Bounds on the magnetization curve of the mixed-spin (1/2, 1) Heisenberg antiferromagnet on the pendant-spin square-kagome lattice, J = (1, 2/3, 1/3, 1)

Spins 1/2 (A, B and C sites) and 1 (D sites) sit on the infinite square-kagome lattice with one extra site hanging from every site. Its 2D cell has twelve sites (A1, A2, B1 to B4, C1, C2, D1 to D4), and B3(0,−1) is B3 shifted by (0,−1) cells. Each cell's 18 bonds form four symmetry classes:
class 1, J₁ = 1: A1–B1, A1–B2, A1–B3(0,−1), A1–B4(0,−1), A2–B1(−1,0), A2–B2, A2–B3(−1,0), A2–B4 (making a connected net)
class 2, J₂ = 2/3: B1–B2, B1–B3, B2–B4, B3–B4 (making squares)
class 3, J₃ = 1/3: A1–C2, A2–C1 (to the pendant sites, making dimers)
class 4, J₄ = 1: B1–D1, B2–D3, B3–D4, B4–D2 (to the pendant sites, making dimers)
H = Σ J Sᵢ·Sⱼ − h Σ Sᶻᵢ counts each bond once, with ħ = 1. Bound the ground-state energy per site e at every h ≥ 0, and the field h* at which all spins become polarized.

Decimal bounds and ranges are rounded outwards (lower ends down, upper ends up), the cone's coefficient of sin²θ up and its highest h down. Gaps and the trial energy's size come from the rounded bounds.

Let c₁, c₂, c₃, c₄ be the mean of ⟨S·S⟩ over each class, and m that of ⟨Sᶻ⟩, which by site letter is m = (1/6)m(A) + (1/3)m(B) + (1/6)m(C) + (1/3)m(D). Then e = (2/3)c₁ + (2/9)c₂ + (1/18)c₃ + (1/3)c₄ − hm. A piece with total spin T has Tᶻ ≤ T, so any rising line under its levels, plotted against T, is an operator inequality in Tᶻ. Averaged over the piece's symmetry copies, it holds for these means in any state. S₁, S₂, … are a piece's spins as listed, and a sum of spins shares its letter with its quantum number.

The bond A1–B1 has levels −3/4, 1/4 at T = 0, 1, so c₁ ≥ max[−3/4, m(A) + m(B) − 3/4].
The bond B1–B2 likewise gives c₂ ≥ max[−3/4, 2m(B) − 3/4].
The bond A1–C2 likewise gives c₃ ≥ max[−3/4, m(A) + m(C) − 3/4].
The bond B1–D1 has levels −1, 1/2 at T = 1/2, 3/2, so c₄ ≥ max[−1, (3/2)m(B) + (3/2)m(D) − 7/4].
(a) On the triangle {A1, B1, B2}, T = S₁+S₂+S₃ gives S₁·S₂ + S₁·S₃ + S₂·S₃ = (1/2)T(T+1) − 9/8. Its lowest level for each T is −3/4, 3/4 at T = 1/2, 3/2, and Tᶻ averages to m(A) + 2m(B). So
  2c₁ + c₂ ≥ max[−3/4, (3/2)m(A) + 3m(B) − 3/2].
(b) On the two-arm star {B1, A1, D1}, K = S₂+S₃ and T = S₁+K give S₁·K = (1/2)T(T+1) − (1/2)K(K+1) − 3/8. Its lowest level for each T is −3/4, −5/4, 3/4 at T = 0, 1, 2, and Tᶻ averages to m(A) + m(B) + m(D). So
  c₁ + c₄ ≥ max[−5/4, 2m(A) + 2m(B) + 2m(D) − 13/4].

Minimizing e under these, with c₁ ≤ 1/4, c₂ ≤ 1/4, c₃ ≤ 1/4, c₄ ≤ 1/2, |m(A)| ≤ 1/2, |m(B)| ≤ 1/2, |m(C)| ≤ 1/2 and |m(D)| ≤ 1, gives a broken line:
h | optimal c₁, c₂, c₃, c₄ | optimal m(A), m(B), m(C), m(D) | e ≥
0 to 1/3 | −1/4, −1/4, −3/4, −1 | 1/2, 0, −1/2, 1/2 | −43/72 − (1/6)h
1/3 to 2/3 | −1/4, −1/4, 1/4, −1 | 1/2, 0, 1/2, 1/2 | −13/24 − (1/3)h
2/3 to 5/3 | −1/2, 1/4, 1/12, −3/4 | 1/3, −1/12, 1/2, 3/4 | −113/216 − (13/36)h
5/3 to 31/15 | −1/2, 1/4, 0, −1/4 | 1/4, 0, 1/2, 1 | −13/36 − (11/24)h
31/15 to 61/15 | −7/20, −1/20, 1/20, −1/10 | 3/10, 1/10, 1/2, 1 | −11/40 − (1/2)h
above 61/15 | 1/4, 1/4, 1/4, 1/2 | 1/2, 1/2, 1/2, 1 | 29/72 − (2/3)h
As e is concave in h, and its slope is at least −2/3, only the corners need proof, each by a positive combination of the inequalities. For example:
  h = 0: e = (1/18)c₃ + (1/9)c₄ + (2/9)(2c₁ + c₂) + (2/9)(c₁ + c₄) ≥ −1/24 − 1/9 − 1/6 − 5/18 = −43/72
  h = 5/3: e = (2/9)(−m(C)) + (1/18)(−c₂) + (1/18)(c₃ − m(A) − m(C)) + (1/9)(2c₄ − 3m(B) − 3m(D)) + (5/18)(2c₁ + c₂) + (1/9)(c₁ + c₄ − 2m(A) − 2m(B) − 2m(D)) ≥ −1/9 − 1/72 − 1/24 − 7/18 − 5/24 − 13/36 = −9/8
  h = 61/15: e = (28/45)(−m(C)) + (37/45)(−m(D)) + (7/45)(c₁ − m(A) − m(B)) + (1/18)(c₃ − m(A) − m(C)) + (2/15)(2c₄ − 3m(B) − 3m(D)) + (1/9)(4c₁ + 2c₂ − 3m(A) − 6m(B)) + (1/15)(c₁ + c₄ − 2m(A) − 2m(B) − 2m(D)) ≥ −14/45 − 37/45 − 7/60 − 1/24 − 7/15 − 1/3 − 13/60 = −277/120

Trial states give upper bounds. In the cone state the spins have azimuth 0° at A1, 0° at A2, 135° at B1, 225° at B2, 45° at B3, 135° at B4, 180° at C1, 180° at C2, 315° at D1, 315° at D2, 45° at D3, 225° at D4, advancing by 270° and 270° per cell along the axes, and one polar angle θ. So e ≤ −0.2984 sin²θ + (29/72) cos²θ − (2/3)h cos θ, which is least at cos θ ≈ 0.4754 h, up to 1.
State 1 has each class-2 square at its lowest level with T = Tᶻ = 0, and the other spins up: c₁ = 0, c₂ = −1/2, c₃ = 1/4, c₄ = 0 and m = 1/2, so e ≤ −7/72 − (1/2)h.
State 2 has each class-2 square at its lowest level with T = Tᶻ = 1, shared equally by its sites, and the other spins up: c₁ = 1/8, c₂ = −1/4, c₃ = 1/4, c₄ = 1/4 and m = 7/12, so e ≤ 1/8 − (7/12)h.
State 3 has all spins up: c₁ = 1/4, c₂ = 1/4, c₃ = 1/4, c₄ = 1/2 and m = 2/3, so e ≤ 29/72 − (2/3)h.

The pieces are added one at a time below. Gaps are relative to 0.298, the size of the trial energy at h = 0. The last column is what the inequalities allow once e is at most the trial energy, before that is rounded.
h | e ≥ from bonds | with (a) | with (b) | e ≤ | gap | m over its saturated value
0 | −1.042 | −0.653 | −0.598 | −0.298 (cone) | 101% | ≤ 0.74
1 | −1.320 | −0.931 | −0.885 | −0.597 (state 1) | 97% | ≤ 0.84
2 | −1.653 | −1.306 | −1.278 | −1.097 (state 1) | 61% | 0.40 to 0.88
3 | −2.014 | −1.792 | −1.775 | −1.625 (state 2) | 50% | 0.56 to 0.97
4 | −2.431 | −2.292 | −2.275 | −2.263 (state 3) | 4.0% | 0.74 to 1.00

Above h = 61/15 the lower bound equals the polarized state's energy, so h* ≤ 61/15. The cone is lower than that state up to h = 2.103. Small tilts εu, with u = 8, 8, −6, −6, −6, −6, 0, 0, 1, 1, 1, 1 on A1, A2, B1, B2, B3, B4, C1, C2, D1, D2, D3, D4, do better. As Σ(uᵢ − uⱼ)² is 1568, 0, 128 and 196 by class, they change a cell's energy by ε²/2 times hΣSᵢuᵢ² − ΣJSᵢSⱼ(uᵢ − uⱼ)² = 140h − 1502/3, which is negative for h < 751/210. So 3.576 ≤ h* ≤ 4.067.